The ground-state spin of spins 5/2 on a centred cube

All 9 sites have spin s = 5/2. H = Σ J Sᵢ·Sⱼ over 20 bonds:
J = 1 on the path 1–2–…–9, 1–4, 1–6, 1–9, 2–7, 2–9, 3–8, 3–9, 4–9, 5–8, 5–9, 6–9, 7–9
Without diagonalizing, which total spin from 1/2 to 45/2 has the least energy E(S)? M is the total Sᶻ.

Bounds are rounded outwards (lower ones down, upper ones up). Differences and the percentage come from the printed bounds.

Lieb–Mattis fails on the loop 1–2–9–1, with its 3 antiferromagnetic bonds. A best collinear state turns 2, 4, 6, 8 down and frustrates 1–9, 3–9, 5–9, 7–9, for an energy −125 + 2×25 = −75 and |M| = 5/2.

S(A) sums the spins on the sites A, and a ⊗ b → c gives the sizes of two spins and of their sum. In a coupled state Sᵢ acts as gᵢS(A) (projection theorem), with g = 1 at first. Joining A to B adds the energy K times the product S(A)·S(B), where K = Σ J gᵢgⱼ over the bonds between them:
  Align S(1,3,5,7) to 10: g = 1/4.
  Align S(2,4,6,8) to 10: g = 1/4.
  S(1,3,5,7) with S(2,4,6,8), 10 ⊗ 10 → 3: product (12 − 110 − 110)/2 = −104, K = 12×1×(1/4)×(1/4) = 0.75, energy −78; g scales by 1/2 and 1/2.
  S(1…8) with S₉, 3 ⊗ 5/2 → 1/2: product (0.75 − 12 − 8.75)/2 = −10, K = 8×1×(1/8) = 1, energy −10.
So min E ≤ −78 − 10 = −88, with S = 1/2. A matrix-product state certifies E(1/2) ≤ −89.276. Any sector with a lower bound above that is out.

Split H − 6M into solvable pieces and their symmetry images, whose minima add up to a lower bound. M′ is a piece's own M:
  (1/6) S(1,2,9)² − (1/2)M′ is least at spin 1/2: (1/6)×(3/4) − (1/2)×(1/2) = −1/8 [12 images]
  (1/3) S(1,3)·S(2,4) − (3/2)M′ is least at 5 ⊗ 5 → 4: (1/3)×(−20) − (3/2)×4 = −38/3 [6 images]
Bonds in several pieces get their full J: 3×1/3 = 1 on 1–2, 1–9 (and bonds equivalent by symmetry). The pieces' fields total 3×3/2 + 3×1/2 = 6 on 1…8; 12×1/2 = 6 on 9. Subtract the squares' s(s+1) terms, 105/2. The sum is −12×1/8 − 6×38/3 − 105/2 = −130, so at M = S, E(S) ≥ −130 + 6S. That reaches −89.276 at S ≈ 6.79, and excludes S ≥ 15/2.

A moment bound minimizes ⟨H⟩ requiring only ⟨O†O⟩ ≥ 0 for spin polynomials O of a given degree (at degree 3, scalars and vectors on connected sites), and that S² acts as S(S+1) in the moments used. Optimality adds two facts about a sector's lowest state: ⟨[H, Sᵢ·Sⱼ×Sₖ]⟩ = 0, and ⟨[O, [H, O]]⟩ ≥ 0 for O = Σ c Sᵢ·Sⱼ. Certified bounds on E(S) (costs are for S = 1/2), with a dash where one wasn't run:
S | multiplets | degree 1 (4 moments, <0.1 s) ≥ | degree 2 (38, <0.1 s) ≥ | + optimality (38, 0.1 s) ≥ | + degree 3 (226, 0.8 s) ≥ | trial ≤
1/2 | 26,775 | −110.828 | −89.382 | −89.354 | −89.354 | −89.276
3/2 | 50,904 | −110.495 | −88.854 | −88.824 | −88.731 | −88.724
5/2 | 70,146 | −109.376 | −87.570 | – | – | –
7/2 | 83,000 | −107.498 | −85.528 | – | – | –
9/2 | 88,900 | −104.867 | −82.730 | – | – | –
11/2 | 88,200 | −101.485 | −79.174 | – | – | –
13/2 | 82,005 | −97.351 | −74.862 | – | – | –
At S = 1/2 the degree 3 minimization didn't converge, so the previous column's bound is repeated.
The spins not listed are already excluded.

Degree 1 removes none; degree 2 removes S = 3/2 to 13/2. E(1/2) is enclosed to 0.078 (0.087% of 89.276). So the ground state has S = 1/2, and not the collinear 5/2. The lowest level of another spin lies between −88.731 + 89.276 = 0.545 and −88.724 + 89.354 = 0.63 higher. In H − hM, no higher spin crosses before h = 0.545.

Uncertified, symmetrized ⟨Sᵢ·Sⱼ⟩ at S = 1/2 in the last relaxation (trial state in brackets), for one bond of each symmetry class: −6.61 (−6.61) on 1–2, −1.25 (−1.25) on 1–9.